Sharing out the kinetic energy in HeH₄⁵⁺ as a piece of the body-centred cubic lattice

Nuclei 1–5, of charges 1, 2, 1, 1, 1, are fixed at (0,1,1), (1,0,0), (1,0,2), (2,1,1) and (3,2,2), in units of 0.6/√3. An electron in ℝ³, at distances r₁, …, r₅ from them, has H = −½Δ − 1/r₁ − 2/r₂ − 1/r₃ − 1/r₄ − 1/r₅ in atomic units. How well do fragments of fewer than 5 nuclei bound its ground energy E from below?

Bounds are rounded outwards (lower ones down, upper ones up). Gaps, and the percentages of them closed, come from the printed bounds.

The point group is C₁, and no two sites are equivalent. The distances are
site | to 1 | to 2 | to 3 | to 4 | to 5
1 | 0 | 0.6 | 0.6 | 0.693 | 1.15
2 | 0.6 | 0 | 0.693 | 0.6 | 1.2
3 | 0.6 | 0.693 | 0 | 0.6 | 0.980
4 | 0.693 | 0.6 | 0.6 | 0 | 0.6
5 | 1.15 | 1.2 | 0.980 | 0.6 | 0

If H is an average of Hamiltonians with charges on fewer sites, E is at least the average of their ground energies, since H's ground state is a trial state for each of these fragments. Single atoms do best with charge 6 each and the weights 1/6, 1/3, 1/6, 1/6 and 1/6, which gives E ≥ −18. For more sites, a search with linear programs picks weights, and charges in steps of 0.5. Beyond pairs it skips some sets of sites, favouring the most spread out. Pairs are certified in spheroidal coordinates, larger fragments by Birman–Schwinger.

With nearest-neighbour pairs:
−½Δ − 2/r₁ − 4/r₂ (sites 0.6 apart) ≥ −11.490, weight 1/2
−½Δ − 4/r₃ − 2/r₄ (sites 0.6 apart) ≥ −11.490, weight 1/4
−½Δ − 2/r₄ − 4/r₅ (sites 0.6 apart) ≥ −11.490, weight 1/4
The charges add up: (1/2)(2) = 1 on {1}; (1/2)(4) = 2 on {2}; (1/4)(4) = 1 on {3}; (1/4)(2) + (1/4)(2) = 1 on {4}; (1/4)(4) = 1 on {5}. So E ≥ −(1/2)(11.490) − (1/4)(11.490) − (1/4)(11.490) ≥ −11.490.

With all pairs:
−½Δ − 3/r₁ − 3/r₄ (sites 0.693 apart) ≥ −9.751, weight 1/3
−½Δ − 2.5/r₂ − 2.5/r₃ (sites 0.693 apart) ≥ −7.347, weight 2/7
−½Δ − 3/r₂ − 3/r₃ ≥ −9.751, weight 2/21
−½Δ − 3.5/r₂ − 3.5/r₅ (sites 1.2 apart) ≥ −9.543, weight 2/7
The charges add up: (1/3)(3) = 1 on {1}; (2/7)(2.5) + (2/21)(3) + (2/7)(3.5) = 2 on {2}; (2/7)(2.5) + (2/21)(3) = 1 on {3}; (1/3)(3) = 1 on {4}; (2/7)(3.5) = 1 on {5}. So E ≥ −(1/3)(9.751) − (2/7)(7.347) − (2/21)(9.751) − (2/7)(9.543) ≥ −9.005.

With triples:
−½Δ − 2/r₁ − 2.5/r₂ − 2/r₅ (sites 0.6, 1.15, 1.2 apart) ≥ −8.452, weight 2/13
−½Δ − 3/r₁ − 3/r₄ (sites 0.693 apart) ≥ −9.751, weight 3/13
−½Δ − 2.5/r₂ − 2/r₃ − 1/r₅ (sites 0.693, 1.2, 0.980 apart) ≥ −7.229, weight 2/13
−½Δ − 2.5/r₂ − 2/r₃ − 1.5/r₅ ≥ −7.726, weight 2/13
−½Δ − 3/r₂ − 2.5/r₃ − 1.5/r₅ ≥ −10.024, weight 2/13
−½Δ − 2.5/r₂ − 2/r₄ − 0.5/r₅ (sites 0.6, 1.2, 0.6 apart) ≥ −7.193, weight 2/13
The charges add up: (2/13)(2) + (3/13)(3) = 1 on {1}; (2/13)(2.5) + (2/13)(2.5) + (2/13)(2.5) + (2/13)(3) + (2/13)(2.5) = 2 on {2}; (2/13)(2) + (2/13)(2) + (2/13)(2.5) = 1 on {3}; (3/13)(3) + (2/13)(2) = 1 on {4}; (2/13)(2) + (2/13)(1) + (2/13)(1.5) + (2/13)(1.5) + (2/13)(0.5) = 1 on {5}. So E ≥ −(2/13)(8.452) − (3/13)(9.751) − (2/13)(7.229) − (2/13)(7.726) − (2/13)(10.024) − (2/13)(7.193) ≥ −8.501.

With quadruples:
−½Δ − 1.5/r₁ − 2/r₂ − 1.5/r₃ − 2/r₅ (sites 0.6, 0.6, 1.15, 0.693, 1.2, 0.980 apart) ≥ −8.847, weight 1/3
−½Δ − 1.5/r₁ − 2/r₂ − 1.5/r₄ − 0.5/r₅ (sites 0.6, 0.693, 1.15, 0.6, 1.2, 0.6 apart) ≥ −7.475, weight 1/3
−½Δ − 2/r₂ − 1.5/r₃ − 1.5/r₄ − 0.5/r₅ (sites 0.693, 0.6, 1.2, 0.6, 0.980, 0.6 apart) ≥ −7.446, weight 1/3
The charges add up: (1/3)(1.5) + (1/3)(1.5) = 1 on {1}; (1/3)(2) + (1/3)(2) + (1/3)(2) = 2 on {2}; (1/3)(1.5) + (1/3)(1.5) = 1 on {3}; (1/3)(1.5) + (1/3)(1.5) = 1 on {4}; (1/3)(2) + (1/3)(0.5) + (1/3)(0.5) = 1 on {5}. So E ≥ −(1/3)(8.847) − (1/3)(7.475) − (1/3)(7.446) ≥ −7.923.

All 5 nuclei together, with 8 Sturmian shells each, give −7.759 ≤ E ≤ −7.743 in 2.1 s. Gaps are measured from −7.743.
fragments | site sets tried | lower | gap/(−E) | previous gap closed | added time
atoms | 5 | −18 | 132% | – | –
nearest-neighbour pairs | 5 | −11.490 | 48% | 63% | 0.4 s
all pairs | 10 | −9.005 | 16% | 66% | 0.5 s
triples | 6 | −8.501 | 9.8% | 40% | 18 s
quadruples | 4 | −7.923 | 2.3% | 76% | 31 s

By weight, the chosen pairs are 0.838 apart, against 0.772 over all 10 pairs. Searching again without one pair takes −9.005 to −9.407 for {2,3}, −9.252 for {1,4} and −9.252 for {2,5}. The pair bound lets each fragment choose its own state, with these uncertified moments:
state | ⟨−½Δ⟩ | ⟨1/r⟩ at 1 | ⟨1/r⟩ at 2 | ⟨1/r⟩ at 3 | ⟨1/r⟩ at 4 | ⟨1/r⟩ at 5
{1,4}, charges 3, 3 | 5.28 | 2.51 | – | – | 2.51 | –
{2,3}, charges 2.5, 2.5 | 4.16 | – | 2.30 | 2.30 | – | –
{2,3}, charges 3, 3 | 5.28 | – | 2.51 | 2.51 | – | –
{2,5}, charges 3.5, 3.5 | 5.35 | – | 2.13 | – | – | 2.13
all 5 | 3.3 | 1.81 | 2.22 | 1.78 | 1.97 | 1.08
On average they pay 4.98 of kinetic energy for 14.0 of attraction, where the real state pays 3.3 for 11.0.